Cutting a C₂₃H₁₇ anion with four hexagons into fragments: lower bounds in the Hubbard model

The neutral parent is C₂₃H₁₇, with the SMILES C=Cc1cccc2cc3c([CH]c4ccccc4)cccc3cc12. Its 23 carbons, numbered in that order, have one π orbital each, and the 26 bonds are 1–2–…–17, 18–19–20–21–22–23, 3–23, 7–23, 9–21, 10–18 and 12–17. The Hamiltonian is H = −t Σ hᵢⱼ + U Σ nᵢ↑nᵢ↓, where hᵢⱼ = Σσ (c†ᵢσ cⱼσ + h.c.) hops along a bond. Here t = 1 and U = 6, so energies are in units of t.

We bound E₀, the lowest energy of this finite lattice model with 24 π electrons, using interacting pieces of at most six atoms.

Bounds are rounded outwards (lower ones down, upper ones up, after a tiny safety margin that can shift even round values). Gaps and percentages come from the printed numbers.

From above, the best determinant found, which breaks spin symmetry with |n↑ − n↓| up to 0.94, gives −3.325 and a matrix-product state of bond dimension 300 gives E₀ ≤ −6.329, with a hopping energy of −20.7. For a lower bound, put xᵢ = nᵢ − 1 and qᵢ = xᵢ²/2. Since Σxᵢ = 1, the on-site terms equal 6Σqᵢ + 3, and any multiple μ(Σxᵢ − 1) can be subtracted. If H is cut into pieces, E₀ is at least the sum of their lowest eigenvalues, each taken over all electron numbers N and spins S (Anderson's bound).

Start with the bonds. Each term is shared equally among those of the 26 pieces that contain it. Here μ = 3, which leaves a constant of 6. Like pieces share a row.

piece | how many | N, S | energy ≥
−h₁₂ + 6q₁ + 3q₂ − 3x₁ − (3/2)x₂ | 1 | 3, 1/2 | −1.0001
−h₂₃ + 3q₂ + 2q₃ − (3/2)x₂ − x₃ | 13 | 2, 0 | −1.1249
−h₃,₂₃ + 2(q₃ + q₂₃) − (x₃ + x₂₃) | 4 | 2, 0 | −1.2361
−h₄₅ + 3(q₄ + q₅) − (3/2)(x₄ + x₅) | 8 | 2, 0 or 3, 1/2 | −1.0001

So E₀ ≥ 6 − 1.0001 − 13×1.1249 − 4×1.2361 − 8×1.0001 = −22.5690. The pieces' ground states disagree: ⟨q₂⟩ is 0.122 in {2, 3} but 0.250 in {1, 2} (the symmetry-averaged trial state has 0.062). Moving a little of a term to the piece where it contributes the higher energy raises the sum.

The next table tunes the shares, then adds a free-electron piece that spans the whole graph (its minimum is −Σ|one-electron levels|), and then lets overlapping pieces trade terms Sᵢ·Sⱼ, xᵢxⱼ and longer hops that cancel in the sum. Each entry has its own tuned μ. A piece that lies inside a larger one is dropped. A linking piece is a bond that those rings miss, with its neighbours if that makes at most six.

pieces | how many | atoms in each | equal | tuned | free piece | trades | gap/hopping energy | seconds
bonds | 26 | 2 | −22.57 | −22.34 | −18.05 | −18.05 | 57% | 5.9
stars (an atom and its neighbours) | 22 | 3–4 | −11.57 | −9.72 | −9.72 | −9.55 | 16% | 11
connected triples | 36 | 3 | −13.33 | −11.81 | −11.80 | −11.69 | 26% | 17
hexagons with linking pieces | 7 | 5–6 | −9.28 | −8.53 | −8.53 | −8.36 | 9.8% | 31
connected sets of four | 57 | 4 | −12.79 | −9.24 | −9.24 | −8.89 | 12% | 140
bonds with all their neighbours | 25 | 4–6 | −11.04 | −8.64 | −8.64 | −8.34 | 9.7% | 95

For the bonds with all their neighbours, the three steps remove 51%, 0% and 6% of the equal shares' gap.

Here is a whole certificate on the hexagons with linking pieces, with the shares from the column “tuned” rounded. Here μ = 1.7, which leaves a constant of 4.7. A piece's slack is its mean in the trial state less its bound.

piece | copies | N, S | energy ≥ | slack
−(h₁₂ + h₂₃) − 0.4h₃₄ − 0.5h₃,₂₃ + 6(q₁ + q₂) + 4q₃ + 0.8q₄ + 0.9q₂₃ − 1.7(x₁ + x₂) − 0.9x₃ − 0.2x₄ − 0.3x₂₃ | 1 | 6, 0 | −1.435 | 0.212
−0.6h₃₄ − 0.5(h₃,₂₃ + h₇,₂₃) − (h₄₅ + h₅₆ + h₆₇) + 2q₃ + 5.2q₄ + 6(q₅ + q₆) + 3q₇ + 2.2q₂₃ − 0.8x₃ − 1.5x₄ − 1.7(x₅ + x₆) − x₇ − 0.6x₂₃ | 1 | 6, 0 | −2.353 | 0.441
−(h₇₈ + h₈₉ + h₂₁,₂₂ + h₂₂,₂₃) − 0.5(h₇,₂₃ + h₉,₂₁) + 3(q₇ + q₂₁) + 6(q₈ + q₂₂) + 2.9(q₉ + q₂₃) − 0.7x₇ − 1.7(x₈ + x₂₂) − 0.9x₉ − 0.8(x₂₁ + x₂₃) | 1 | 6, 0 | −2.808 | 0.646
−0.5h₉,₁₀ − 0.8h₁₀,₁₁ − 0.4h₁₀,₁₈ − 0.3h₁₁,₁₂ + 0.9q₉ + 3.8q₁₀ + 3.1q₁₁ + 0.5q₁₂ + 0.7q₁₈ − 0.2(x₉ + x₁₂ + x₁₈) − 0.8x₁₀ − 0.9x₁₁ | 1 | 5, 1/2 | −1.073 | 0.252
−0.5(h₉,₁₀ + h₉,₂₁) − 0.6h₁₀,₁₈ − (h₁₈,₁₉ + h₁₉,₂₀ + h₂₀,₂₁) + 2.2q₉ + 1.8q₁₀ + 5.3q₁₈ + 6(q₁₉ + q₂₀) + 3q₂₁ − 0.6x₉ − 0.7x₁₀ − 1.5x₁₈ − 1.7(x₁₉ + x₂₀) − 0.9x₂₁ | 1 | 6, 0 | −2.369 | 0.400
−0.2h₁₀,₁₁ − 0.7h₁₁,₁₂ − 0.4(h₁₂,₁₃ + h₁₂,₁₇) + 0.4q₁₀ + 2.9q₁₁ + 3.4q₁₂ + 0.7(q₁₃ + q₁₇) − 0.2(x₁₀ + x₁₃ + x₁₇) − 0.8x₁₁ − 0.7x₁₂ | 1 | 6, 1 | −0.884 | 0.206
−0.6(h₁₂,₁₃ + h₁₂,₁₇) − (h₁₃,₁₄ + h₁₄,₁₅ + h₁₅,₁₆ + h₁₆,₁₇) + 2.1q₁₂ + 5.3(q₁₃ + q₁₇) + 6(q₁₄ + q₁₅ + q₁₆) − 0.8x₁₂ − 1.5(x₁₃ + x₁₇) − 1.7(x₁₄ + x₁₅ + x₁₆) | 1 | 6, 0 | −2.363 | 0.099

So E₀ ≥ 4.7 − 1.435 − 2.353 − 2.808 − 1.073 − 2.369 − 0.884 − 2.363 = −8.585. The slacks add up to 2.256, which is this certificate's gap, and 29% of that lies in the piece on {7, 8, 9, 21, 22, 23}. The best entry in the table of all the cuts gives −8.34 ≤ E₀ ≤ −6.329.